Lowest level of a dodecomino with hard, free and attractive walls

· A B C ·
· D E F ·
G H I J K
· · L · ·

In the union of these 12 unit squares, a particle has the energy ∫|∇ψ|² + ∮αψ², so that ∂ψ/∂n + αψ = 0 on the boundary. Here α = −2 along the top of ABC; α = 0 (free, or Neumann) along the left of AD and the left of L; and α = ∞ (hard, ψ = 0) on every other wall. Bound the lowest eigenvalue λ, in the continuum, and decide its sign. Also bound s = ∫ψ² over the wall with α = −2, for the normalized ground state.

Bounds are rounded outwards (lower ones down, upper ones up). Gaps and the bounds on s come from the printed numbers.

Along a straight run of squares, the energy per unit probability is at least the lowest level of an interval with the same length and end coefficients.

direction | runs | length | α at the ends | level ≥
along x | ABC, DEF | 3 | 0, ∞ | 0.2741
along x | GHIJK | 5 | ∞, ∞ | 0.3947
along x | L | 1 | 0, ∞ | 2.4674
along y | ADH, CFJ | 3 | −2, ∞ | −4.0000
along y | BEIL | 4 | −2, ∞ | −4.0000
along y | G, K | 1 | ∞, ∞ | 9.8696

No square's two runs are cheaper than A's, so slicing gives λ ≥ −3.7259.

From above, try a piecewise bilinear ψ with these corner values:

 · 20 17 10  0  ·
 ·  2  2  1  0  ·
 0  0  0  0  0  0
 0  0  0  0  0  0
 ·  ·  0  0  ·  ·

Summed over A to L, ∫|∇ψ|² = (1656 + 996 + 384 + 24 + 16 + 4 + 0 + 0 + 0 + 0 + 0 + 0)/6 = 1540/3 and ∫ψ² = (4608 + 2514 + 444 + 48 + 28 + 4 + 0 + 0 + 0 + 0 + 0 + 0)/36 = 3823/18. The integral of ψ² is 1688/3 where α = −2. So λ ≤ −11016/3823 ≤ −2.881.

Hersch's method gives each shared edge its own number p, and adds p∫ψ² over that edge to the energy on one side and −p∫ψ² on the other, which changes nothing in total. Each square then separates into intervals with these Robin coefficients at their ends (α at walls), and λ is at least the lowest square's level. The table gives each interval's two coefficients and its ground state, with rounded constants and coordinates measured within the square, and adds up the exact levels, each rounded down.

square | x ends: ground state | y ends: ground state | level ≥
A | (0, 0.302): cos(0.523x) | (2.005, −2): sinh(2.00y + 3.3) | 0.2739 − 3.9997 = −3.7258
B | (−0.302, 0.906): sin(0.524(1−x) + 0.52) | (2.003, −2): sinh(2.00y + 3.6) | 0.2741 − 3.9998 = −3.7257
C | (−0.906, ∞): sin(0.526(1−x)) | (1.999, −2): cosh(2.00y + 4.1) | 0.2767 − 4.0001 = −3.7234
D | (0, 0.293): cos(0.516x) | (2.451, −2.005): sinh(2.00y + 1.1) | 0.2664 − 3.9900 = −3.7236
E | (−0.293, 0.905): sin(0.536(1−x) + 0.53) | (1.992, −2.003): cosh(2.00y + 2.9) | 0.2871 − 4.0129 = −3.7258
F | (−0.905, ∞): sin(0.529(1−x)) | (1.899, −1.999): cosh(2.00y + 1.8) | 0.2796 − 4.0037 = −3.7241
G | (∞, −3.691): sinh(3.69x) | (∞, ∞): sin(πy) | −13.5893 + 9.8696 = −3.7197
H | (3.691, 0.37): sin(1.45x + 0.37) | (∞, −2.451): sinh(2.41y) | 2.0948 − 5.8174 = −3.7226
I | (−0.37, 0.984): sin(0.455(1−x) + 0.43) | (2.523, −1.992): sinh(1.98y + 1.1) | 0.2069 − 3.9322 = −3.7253
J | (−0.984, 3.691): sinh(0.703(1−x) + 0.19) | (∞, −1.899): sinh(1.80y) | −0.4936 − 3.2310 = −3.7246
K | (−3.691, ∞): sinh(3.69(1−x)) | (∞, ∞): sin(πy) | −13.5893 + 9.8696 = −3.7197
L | (0, ∞): cos(πx/2) | (∞, −2.523): sinh(2.49y) | 2.4674 − 6.1924 = −3.7250

Hence λ ≥ −3.7258, set by A and E. Subdividing tightens this. Each row below uses the optimal p on its grid for the lower bound, and Rayleigh–Ritz with piecewise biquadratic functions for the upper one. The best trial state's kinetic energy is 4.28. Graded parts grow as 1:3:5:… from both ends.

parts per side | numbers p | functions | lower | upper | gap/kinetic energy | time
1 | 15 | 41 | −3.7256 | −3.6636 | 1.4% | 5 ms
2 equal | 78 | 179 | −3.7255 | −3.7198 | 0.13% | 10 ms
4 graded | 348 | 743 | −3.7253 | −3.7240 | 0.030% | 30 ms
8 graded | 1464 | 3023 | −3.72521 | −3.72501 | 0.0047% | 0.2 s
16 graded | 6000 | 12191 | −3.725163 | −3.725105 | 0.0014% | 0.6 s

The attraction pulls λ below zero, which the bilinear trial state is the first to prove.

If α = −2 is changed to β, the old ground state shows that the new level is at most −3.725105 + (β + 2)s.

β | lower | upper | hence
−3 | −8.7259 | −8.7257 | s ≤ 5.01
−2.2 | −4.5656 | −4.5654 | s ≤ 4.21
−1.8 | −2.9645 | −2.9643 | s ≥ 3.80
−1 | −0.7044 | −0.7030 | s ≥ 3.02

The best biquadratic trial state has s = 4.00.